Rn³¹⁺ with a weaker or stronger exclusion principle

The radon ion Rn³¹⁺ has 55 electrons and a fixed nucleus, with H = Σᵢ(−½∇ᵢ² − 86/rᵢ) + W (continuum, nonrelativistic, atomic units), where W sums 1/rᵢⱼ over 1485 pairs. Suppose that the electrons were fermions with g spin states: g = 2 is the real case, and g = 55 has the same lowest energy as bosons. Bound the lowest energy E(g) for g = 1, 2, 3, 5, 6 and 55.

Bounds on energies and on their ratios are rounded outwards (lower ones down, upper ones up). Gaps and percentages come from the printed numbers.

Without W, shell n holds gn² particles at −3698/n²:

g | shell populations | Σ 1/(2n²) | E(g) ≥
1 | 1, 4, 9, 16, 25 | 5/2 | −18490
2 | 2, 8, 18, 27 | 123/32 | −28429
3 | 3, 12, 27, 13 | 157/32 | −36287
5 | 5, 20, 30 | 20/3 | −49307
6 | 6, 24, 25 | 133/18 | −54649
55 | 55 | 55/2 | −203390

Smearing the 55 electrons to Gaussians of width s lowers their repulsion, and their difference from a screening charge (charges q shaped like exp(−r²/a²)) has a positive Coulomb energy. Dropping that square gives Onsager's inequality W ≥ Σᵢu(rᵢ) − D, with u(r) = maxₛ[Σq erf(r/√(a² + s²))/r − 1/(√(2π)s)] and D = ΣΣqq′/√(π(a² + a′²)). That leaves independent electrons, whose lowest levels we add up. This holds for every g, with g(2l + 1) places in each level of −½∇² − 86/r + u.

For g = 1, (q, a) = (1.8, 0.028), (5.6, 0.077), (15.1, 0.19), (32.4, 0.48) gives D ≤ 3951.20 and, per electron, the lower bounds 1s −3421.45, 2s −689.29, 2p³ −680.37, 3s −226.07, 3p³ −220.69, 3d⁵ −210.05, 4s −90.71, 4p³ −87.63, 4d⁵ −81.58, 4f⁷ −72.91, 5s −43.51, 5p³ −41.84, 5d⁵ −38.61, 5f⁷ −34.06, 5g⁹ −28.42, so E(1) ≥ −10218.39 − 3951.20 ≥ −14170. Hartree–Fock for 1s 2s 2p³ 3s 3p³ 3d⁵ 4s 4p³ 4d⁵ 4f⁷ 5s 5p³ 5d⁵ 5f⁷ 5g⁹ gives E(1) ≤ −14012.

For g = 2, (q, a) = (1.7, 0.017), (5.6, 0.048), (16, 0.12), (31.6, 0.32) gives D ≤ 6146.47 (the unrounded sum of self-energies near 67.8, 261, 851, 1245 and cross terms near 211, 253, 189, 782, 617, 1669) and, per electron, the lower bounds 1s² −3274.86, 2s² −596.06, 2p⁶ −578.43, 3s² −176.13, 3p⁶ −167.32, 3d¹⁰ −150.45, 4s² −68.55, 4p⁶ −64.48, 4d¹⁰ −56.85, 4f⁹ −46.53, so E(2) ≥ −15584.35 − 6146.47 ≥ −21731. Hartree–Fock for [Kr] 4d¹⁰ 4f⁹ gives E(2) ≤ −21399.

For g = 3, (q, a) = (2.3, 0.015), (9.1, 0.047), (26, 0.14), (17.3, 0.34) gives D ≤ 7916.66 and, per electron, the lower bounds 1s³ −3158.51, 2s³ −533.79, 2p⁹ −508.48, 3s³ −150.66, 3p⁹ −139.69, 3d¹⁵ −119.28, 4s³ −61.75, 4p⁹ −57.36, 4d −49.58, so E(3) ≥ −19902.68 − 7916.66 ≥ −27820. Hartree–Fock for 1s³ 2s³ 2p⁹ 3s³ 3p⁹ 3d¹⁵ 4s³ 4p⁹ 4d gives E(3) ≤ −27336.

For g = 5, (q, a) = (2.3, 0.011), (4, 0.026), (15.7, 0.059), (32.6, 0.18) gives D ≤ 10932.29 and, per electron, the lower bounds 1s⁵ −2981.95, 2s⁵ −454.74, 2p¹⁵ −418.35, 3s⁵ −122.93, 3p¹⁵ −110.21, 3d¹⁰ −88.17, so E(5) ≥ −26608.20 − 10932.29 ≥ −37541. Hartree–Fock for 1s⁵ 2s⁵ 2p¹⁵ 3s⁵ 3p¹⁵ 3d¹⁰ gives E(5) ≤ −36796.

For g = 6, (q, a) = (2.7, 0.011), (3.8, 0.023), (19.9, 0.058), (28.4, 0.19) gives D ≤ 12082.00 and, per electron, the lower bounds 1s⁶ −2908.46, 2s⁶ −430.26, 2p¹⁸ −388.88, 3s⁶ −118.75, 3p¹⁸ −105.61, 3d −84.15, so E(6) ≥ −29729.79 − 12082.00 ≥ −41812. Hartree–Fock for 1s⁶ 2s⁶ 2p¹⁸ 3s⁶ 3p¹⁸ 3d gives E(6) ≤ −40950.

For g = 55, (q, a) = (1.8, 0.0051), (14.4, 0.011), (27.2, 0.02), (11.6, 0.037) gives D ≤ 62412.60 (the unrounded sum of self-energies near 253, 7520, 14758, 1451 and cross terms near 2412, 2677, 631, 19363, 4883, 8465) and, per electron, the lower bounds 1s⁵⁵ −1365.78, so E(55) ≥ −75117.90 − 62412.60 ≥ −137531. Hartree–Fock for 1s⁵⁵ gives E(55) ≤ −132546. By hand, 55 copies of exp(−ζr) with ζ = 86 − 5 × 54/16 = 69.125 give −55ζ²/2 ≤ −131402.

Each gap, split by evaluating the steps in the determinant, against its exchange and self-interaction energy X (uncertified):

g | gap | gap/upper bound's size | smearing loss | dropped square | the rest | X | gap/X
1 | 158 | 1.1% | 58 | 98 | 2 | 279 | 0.57
2 | 332 | 1.6% | 146 | 183 | 3 | 350 | 0.95
3 | 484 | 1.8% | 216 | 264 | 4 | 396 | 1.2
5 | 745 | 2.0% | 332 | 407 | 6 | 471 | 1.6
6 | 862 | 2.1% | 383 | 473 | 6 | 494 | 1.7
55 | 4985 | 3.8% | 1958 | 2989 | 38 | 1144 | 4.4

Thomas–Fermi theory would make E proportional to g^(2/3), which ratios of the bounds can test.

g | (g/2)^(2/3) | E(g)/E(2), certified | that scaling is
1 | 0.630 | 0.644 to 0.663 | too small
3 | 1.310 | 1.257 to 1.301 | too large
5 | 1.842 | 1.693 to 1.755 | too large
6 | 2.080 | 1.884 to 1.954 | too large
55 | 9.111 | 6.099 to 6.427 | too large

So the exclusion principle costs Rn³¹⁺ between 110815 and 116132 hartree.